Spectral gap of a quantum graph with 14 vertices and 22 wires

The wires are AB, AC, AK, BE, EF, EG, FN, GI, JM, KL of length 1; BD, CI, FH, MN of length 2; CG, DE, DN, EL, HI, HJ, JK, LM of length 4. The Hamiltonian is −d²/dx², with ψ continuous and outgoing slopes that add up to zero at each vertex, so λ₁ = 0. Bound the gap λ₂. How far does it fall when a wire is cut at its midpoint?

Bounds are rounded outwards (lower ones down, upper ones up). Percentages and ratios come from the printed bounds.

No single cut disconnects the graph, so rearrangement compares it with a ring of the same length 50: λ₂ ≥ π²/625 ≥ 0.0157.

From above, take ψ linear on each wire, with A = −2, B = −3, C = −5, D = −4, E = −3, F = 0, G = −5, H = 2, I = −5, J = 8, K = 2, L = 3, M = 7, N = 2.

wire | ℓ | ∫ψ′² | ∫ψ | ∫ψ²
AB | 1 | 1 | −5/2 | 19/3
AC | 1 | 9 | −7/2 | 13
AK | 1 | 16 | 0 | 4/3
BD | 2 | 1/2 | −7 | 74/3
BE | 1 | 0 | −3 | 9
CG | 4 | 0 | −20 | 100
CI | 2 | 0 | −10 | 50
DE | 4 | 1/4 | −14 | 148/3
DN | 4 | 9 | −4 | 16
EF | 1 | 9 | −3/2 | 3
EG | 1 | 4 | −4 | 49/3
EL | 4 | 9 | 0 | 12
FH | 2 | 2 | 2 | 8/3
FN | 1 | 4 | 1 | 4/3
GI | 1 | 0 | −5 | 25
HI | 4 | 49/4 | −6 | 76/3
HJ | 4 | 9 | 20 | 112
JK | 4 | 9 | 20 | 112
JM | 1 | 1 | 15/2 | 169/3
KL | 1 | 1 | 5/2 | 19/3
LM | 4 | 4 | 20 | 316/3
MN | 2 | 25/2 | 9 | 134/3
all | 50 | 225/2 | 3/2 | 792

With its mean removed, λ₂ ≤ (225/2)/(792 − (3/2)²/50) = 2500/17599 ≤ 0.1421.

On all such functions, ∫ψ′² − 0.141∫ψ² has the diagonal (2.859, 2.312, 1.421, 0.53, 2.983, 2.312, 1.968, 0.53, 1.421, 1.077, 1.968, 1.077, 1.421, 1.421) and the off-diagonals −1.0235 for ℓ = 1, −0.547 for ℓ = 2 and −0.344 for ℓ = 4. Of its pivots 2.86, 1.95, 0.986, 0.365, 1.24, 1.47, 0.158, −0.465, 17.7, 0.881, 1.65, 0.577, 0.041, 0.081, one is negative, so these functions' gap exceeds 0.141. The rest of a general ψ vanishes at the vertices, adds its energy without a cross term, and costs at least π²/16. By Cauchy–Schwarz, 1/λ₂ ≤ 1/0.141 + 16/π², so λ₂ ≥ 0.1147. Dividing the wires into equal elements, the same two arguments give:

length | nodes | lower | upper | width/upper | time
1 | 42 | 0.1243 | 0.1259 | 1.3% | 3 ms
1/2 | 92 | 0.12451 | 0.12492 | 0.33% | 5 ms
1/4 | 192 | 0.124572 | 0.124671 | 0.079% | 20 ms
1/8 | 392 | 0.124585 | 0.124610 | 0.020% | 0.1 s

On a wire of length ℓ, a solution of energy k² is fixed by its end values, which allows an exact count. The number of levels below k² is Σ⌊kℓ/π⌋ plus the number of negative Gaussian pivots of the vertex matrix with diagonal Σ cot kℓ and off-diagonals −1/sin kℓ.

Here every kℓ is below π, so only the pivots count.

k | pivots, A to N | count
0.35297 | 8.14, 5.57, 2.83, 1.04, 3.51, 4.22, 0.458, −1.18, 54.2, 2.44, 4.68, 1.63, 0.064, 0.0036 | 1
0.35298 | 8.14, 5.57, 2.83, 1.04, 3.51, 4.22, 0.457, −1.19, 54.1, 2.44, 4.68, 1.63, 0.063, −0.012 | 2

The count alone gives 0.1245878 ≤ λ₂ ≤ 0.1245949, and its lower bound is 7.9 times the first one.

A cut only removes a constraint, so it cannot raise λ₂. The same count is repeated for each wire.

cut | trial ψ at its vertices | new λ₂ ≥ | new λ₂ ≤ | change of midpoint
HI | 2, −5 | 0.087444 | 0.087445 | −30%
DN | −4, 2 | 0.095727 | 0.095728 | −23%
EL | −3, 3 | 0.097436 | 0.097437 | −22%
HJ | 2, 8 | 0.084909 | 0.084910 | −32%
JK | 8, 2 | 0.094838 | 0.094839 | −24%
MN | 7, 2 | 0.077828 | 0.077829 | −38%
AK | −2, 2 | 0.067680 | 0.067682 | −46%
LM | 3, 7 | 0.10367 | 0.10368 | −17%
AC | −2, −5 | 0.080029 | 0.080030 | −36%
EF | −3, 0 | 0.085996 | 0.085997 | −31%
EG | −3, −5 | 0.080508 | 0.080510 | −35%
FH | 0, 2 | 0.088358 | 0.088359 | −29%
FN | 0, 2 | 0.096547 | 0.096548 | −23%
AB | −2, −3 | 0.10237 | 0.10238 | −18%
BD | −3, −4 | 0.10035 | 0.10036 | −19%
DE | −4, −3 | 0.11749 | 0.11750 | −5.7%
JM | 8, 7 | 0.095999 | 0.096000 | −23%
KL | 2, 3 | 0.10497 | 0.10499 | −16%
BE | −3, −3 | 0.12431 | 0.12432 | −0.22%
CG | −5, −5 | 0.12446 | 0.12447 | −0.10%
CI | −5, −5 | 0.12433 | 0.12434 | −0.21%
GI | −5, −5 | 0.12222 | 0.12223 | −1.9%

Among these, the largest fall is 46%, for AK.